Lower bounds from spin-reflection positivity for a C₁₀H₁₀ hydrocarbon with one octagon in the Hubbard model

The molecule is C₁₀H₁₀, with the SMILES C=CC1=CC=CC=CC=C1. Its 10 carbons, numbered in that order, have one π orbital each, and the 10 bonds are 1–2–…–10 and 3–10. The Hamiltonian is H = −t Σ hᵢⱼ + U Σ nᵢ↑nᵢ↓, where hᵢⱼ = Σσ (c†ᵢσ cⱼσ + h.c.) hops along a bond. Here t = 1 and U = 1.5, so energies are in units of t.

E(M) is the lowest energy of this finite lattice model with 10 π electrons and Sᶻ = M, that is, with total spin at least M. We certify these energies and the spin gap.

Bounds are rounded outwards (lower ones down, upper ones up), unless marked ≈. Differences and percentages come from the printed numbers, and errors marked < are rounded up.

Atoms 1, 3, 5, 7 and 9 form one sublattice, against five in the other, and we start from half the difference, M = 0. Exchange particles and holes for the down spins, with a sign on one sublattice. A state becomes a 252×252 matrix W, indexed by the occupations a of five up electrons and b of five down holes. H acts as L(W) = TW + WT + D∘W, where T is the spinless hopping, ∘ multiplies entries, and D(a, b) = 7.5 − 1.5a·b. The cross term is minus a Gram matrix.

Replacing a Hermitian W by |W| can't raise that term and changes no other, so some lowest state has W₀ ⪰ 0 (Lieb). If W ≻ 0 and L(W) ⪰ eW, then E(0) tr(W₀W) = tr(W₀L(W)) ≥ e tr(W₀W). This matrix form of Barta's bound needs only 252×252 factorizations for 63,504 amplitudes. The Hückel levels are ±2.117, ±1.640, ±1.414, ±0.911 and 0 (twice). W = 1 has L(W) = 2T, so the lowest five give e ≈ 2×(−6.082) = −12.164. The best determinant found gives −8.68800 and a converged Lanczos vector −9.05500. Errors below are measured from the latter, as shares of the correlation energy between the two, 0.36700.

The matrix exp(−βT) is a projected spin-density-wave state, and multiplying its entries by exp(−gD), a Gutzwiller factor, keeps it positive. With tr W² = 1 and δ = 10⁻⁷ added to the diagonal, the largest e and the Rayleigh quotient bracket E(0) (a dash is below −100):

β | g = 0 | g = 0.05 | g = 0.1 | g = 0.2 | g = 0.3
0.3 | [−10.4, −5.3] | [−10.5, −5.1] | [−10.5, −4.8] | [−10.7, −4.3] | [−10.9, −3.8]
0.5 | [−9.72, −7.3] | [−9.81, −7.0] | [−9.91, −6.8] | [−10.1, −6.2] | [−10.3, −5.7]
0.7 | [−11.2, −8.23] | [−9.50, −8.11] | [−9.55, −7.9] | [−9.74, −7.5] | [−9.95, −7.0]
1.5 | [–, −8.75] | [−38, −8.88] | [−17.0, −8.95] | [−9.29, −8.93] | [−9.45, −8.71]
3 | [–, −8.62] | [−53, −8.80] | [−28, −8.92] | [−18.9, −9.020] | [−15.8, −8.90]
10 | [–, −8.58] | [−97, −8.76] | [−62, −8.89] | [−35, −9.004] | [−25, −8.90]

The best lower bound here, at β = 1.5 and g = 0.2, errs by 64%, and the best upper bound, at β = 3 and g = 0.2, by 9.5%. The latter state's own lower bound is worse than that of W = 1. Lanczos vectors grown from W = 1 needn't be positive, so δ is tuned for their lower bounds.

steps | least eigenvalue of W | δ | E(0) ≥ | error | E(0) ≤ | error
4 | −0.04 | 0.1 | −10.15 | 298% | −7.561 | 407%
8 | −0.006 | 0.03 | −9.38 | 89% | −8.992 | 17%
12 | −8×10⁻⁴ | 0.01 | −9.27 | 59% | −9.0530 | 0.54%
16 | −10⁻⁴ | 0.001 | −9.106 | 14% | −9.05492 | 0.022%
24 | 3×10⁻⁶ | 3×10⁻⁵ | −9.0562 | 0.33% | −9.05500 | <0.003%

After 61 Lanczos steps, W's eigenvalues begin 0.674, 0.674, 0.117, 0.117 and 0.095. With δ = 10⁻⁷ it proves −9.05501 ≤ E(0) ≤ −9.05500, in 0.3 s. Other sectors go the same way.

M | size of W | free electrons | E(M) ≥ | E(M) ≤ | E(M) − E(M − 1)
0 | 252 | −12.164 | −9.0551 | −9.0550 | –
1 | 210 | −12.164 | −8.9657 | −8.9656 | [0.0893, 0.0895]
2 | 120 | −10.342 | −7.6298 | −7.6297 | [1.3358, 1.3360]
3 | 45 | −7.514 | −5.5052 | −5.5051 | [2.1245, 2.1247]
4 | 10 | −4.234 | −3.0692 | −3.0691 | [2.4359, 2.4361]
5 | 1 | 0.000 | 0.0000 | 0.0000 | [3.0691, 3.0692]

So the ground state is a singlet, and the lowest state of higher spin is 0.0893 to 0.0895 above it, against 0.000 for free electrons.